Testing the correlations of five spins 1/2

Let Cᵢⱼ = 4⟨Sᵢ·Sⱼ⟩, with ħ = 1. Does any state have these values?
  (a) C₁₂ = 0, C₁₃ = −1.2, C₁₄ = 0, C₁₅ = −1.8, C₂₃ = −1.8, C₂₄ = 0, C₂₅ = −0.1, C₃₄ = 0, C₃₅ = 0, C₄₅ = −1.2
  (b) C₁₂ = 0, C₁₃ = −0.2, C₁₄ = −2.2, C₁₅ = 0, C₂₃ = −0.5, C₂₄ = 0, C₂₅ = −0.3, C₃₄ = 0, C₃₅ = −1.4, C₄₅ = −0.9
  (c) C₁₂ = −0.5, C₁₃ = −2.8, C₁₄ = 0.1, C₁₅ = 0.4, C₂₃ = 0.3, C₂₄ = −2.5, C₂₅ = 0.3, C₃₄ = 0, C₃₅ = −0.6, C₄₅ = −0.8

(a) Each lies in a pair's range, [−3, 1]. The total spin S of a group fixes Σ Sᵢ·Sⱼ over its pairs at [S(S+1) − Σ s(s+1)]/2, and two groups with largest spins a ≥ b have a scalar product of at least −b(a + 1). So sums of C have floors, which the tables test on each group of sites.

For three sites, the sum over all pairs is at least 4·(3/4 − 3·(3/4))/2, at S = 1/2. The sum from each site in turn to the rest, such as C₁₂ + C₁₃, is at least 4·(−1/2)·2.
sites | all pairs ≥ −3 | each site with the rest ≥ −4
1 2 3 | −3 | −1.2, −1.8, −3
1 2 4 | 0 | 0, 0, 0
1 2 5 | −1.9 | −1.8, −0.1, −1.9
1 3 4 | −1.2 | −1.2, −1.2, 0
1 3 5 | −3 | −3, −1.2, −1.8
1 4 5 | −3 | −1.8, −1.2, −3
2 3 4 | −1.8 | −1.8, −1.8, 0
2 3 5 | −1.9 | −1.9, −1.8, −0.1
2 4 5 | −1.3 | −0.1, −1.2, −1.3
3 4 5 | −1.2 | 0, −1.2, −1.2

For four sites, the sum over all pairs is at least 4·(0 − 4·(3/4))/2, at S = 0. The sum from each site in turn to the rest, such as C₁₂ + C₁₃ + C₁₄, is at least 4·(−1/2)·(5/2). The three ways of splitting them into two pairs give sums such as C₁₃ + C₁₄ + C₂₃ + C₂₄, of at least 4·(−1)·2.
sites | all pairs ≥ −6 | each site with the rest ≥ −5 | two against two ≥ −8
1 2 3 4 | −3 | −1.2, −1.8, −3, 0 | −3, −1.8, −1.2
1 2 3 5 | −4.9 | −3, −1.9, −3, −1.9 | −4.9, −3.6, −1.3
1 2 4 5 | −3.1 | −1.8, −0.1, −1.2, −3.1 | −1.9, −3, −1.3
1 3 4 5 | −4.2 | −3, −1.2, −1.2, −3 | −1.8, −4.2, −2.4
2 3 4 5 | −3.1 | −1.9, −1.8, −1.2, −1.3 | −0.1, −3.1, −3

For five sites, the sum over all pairs is at least 4·(3/4 − 5·(3/4))/2, at S = 1/2. The sum from each site in turn to the rest, such as C₁₂ + C₁₃ + C₁₄ + C₁₅, is at least 4·(−1/2)·3.
sites | all pairs ≥ −6 | each site with the rest ≥ −6
1 2 3 4 5 | −6.1 | −3, −1.9, −3, −1.2, −3.1

So no state has them: C₁₂ + C₁₃ + C₁₄ + C₁₅ + C₂₃ + C₂₄ + C₂₅ + C₃₄ + C₃₅ + C₄₅ = −1.2 − 1.8 − 1.8 − 0.1 − 1.2 = −6.1 is 1.7% beyond its floor.

(b) Each lies in a pair's range, [−3, 1].

sites | all pairs ≥ −3 | each site with the rest ≥ −4
1 2 3 | −0.7 | −0.2, −0.5, −0.7
1 2 4 | −2.2 | −2.2, 0, −2.2
1 2 5 | −0.3 | 0, −0.3, −0.3
1 3 4 | −2.4 | −2.4, −0.2, −2.2
1 3 5 | −1.6 | −0.2, −1.6, −1.4
1 4 5 | −3.1 | −2.2, −3.1, −0.9
2 3 4 | −0.5 | −0.5, −0.5, 0
2 3 5 | −2.2 | −0.8, −1.9, −1.7
2 4 5 | −1.2 | −0.3, −0.9, −1.2
3 4 5 | −2.3 | −1.4, −0.9, −2.3

So no state has them: C₁₄ + C₁₅ + C₄₅ = −2.2 − 0.9 = −3.1 is 3.3% beyond its floor.

(c) Each lies in a pair's range, [−3, 1].

sites | all pairs ≥ −3 | each site with the rest ≥ −4
1 2 3 | −3 | −3.3, −0.2, −2.5
1 2 4 | −2.9 | −0.4, −3, −2.4
1 2 5 | 0.2 | −0.1, −0.2, 0.7
1 3 4 | −2.7 | −2.7, −2.8, 0.1
1 3 5 | −3 | −2.4, −3.4, −0.2
1 4 5 | −0.3 | 0.5, −0.7, −0.4
2 3 4 | −2.2 | −2.2, 0.3, −2.5
2 3 5 | 0 | 0.6, −0.3, −0.3
2 4 5 | −3 | −2.2, −3.3, −0.5
3 4 5 | −1.4 | −0.6, −0.8, −1.4

For four sites, the sum over all pairs is at least 4·(0 − 4·(3/4))/2, at S = 0. The sum from each site in turn to the rest, such as C₁₂ + C₁₃ + C₁₄, is at least 4·(−1/2)·(5/2). The three ways of splitting them into two pairs give sums such as C₁₃ + C₁₄ + C₂₃ + C₂₄, of at least 4·(−1)·2.
sites | all pairs ≥ −6 | each site with the rest ≥ −5 | two against two ≥ −8
1 2 3 4 | −5.4 | −3.2, −2.7, −2.5, −2.4 | −4.9, −0.1, −5.8
1 2 3 5 | −2.9 | −2.9, 0.1, −3.1, 0.1 | −1.8, −0.4, −3.6
1 2 4 5 | −3 | 0, −2.7, −3.2, −0.1 | −1.7, −3.4, −0.9
1 3 4 5 | −3.7 | −2.3, −3.4, −0.7, −1 | −0.1, −3.2, −4.1
2 3 4 5 | −3.3 | −1.9, −0.3, −3.3, −1.1 | −2.8, −0.2, −3.6

For five sites, the sum over all pairs is at least 4·(3/4 − 5·(3/4))/2, at S = 1/2. The sum from each site in turn to the rest, such as C₁₂ + C₁₃ + C₁₄ + C₁₅, is at least 4·(−1/2)·3.
sites | all pairs ≥ −6 | each site with the rest ≥ −6
1 2 3 4 5 | −6.1 | −2.8, −2.4, −3.1, −3.2, −0.7

So no state has them: C₁₂ + C₁₃ + C₁₄ + C₁₅ + C₂₃ + C₂₄ + C₂₅ + C₃₄ + C₃₅ + C₄₅ = −0.5 − 2.8 + 0.1 + 0.4 + 0.3 − 2.5 + 0.3 − 0.6 − 0.8 = −6.1 is 1.7% beyond its floor.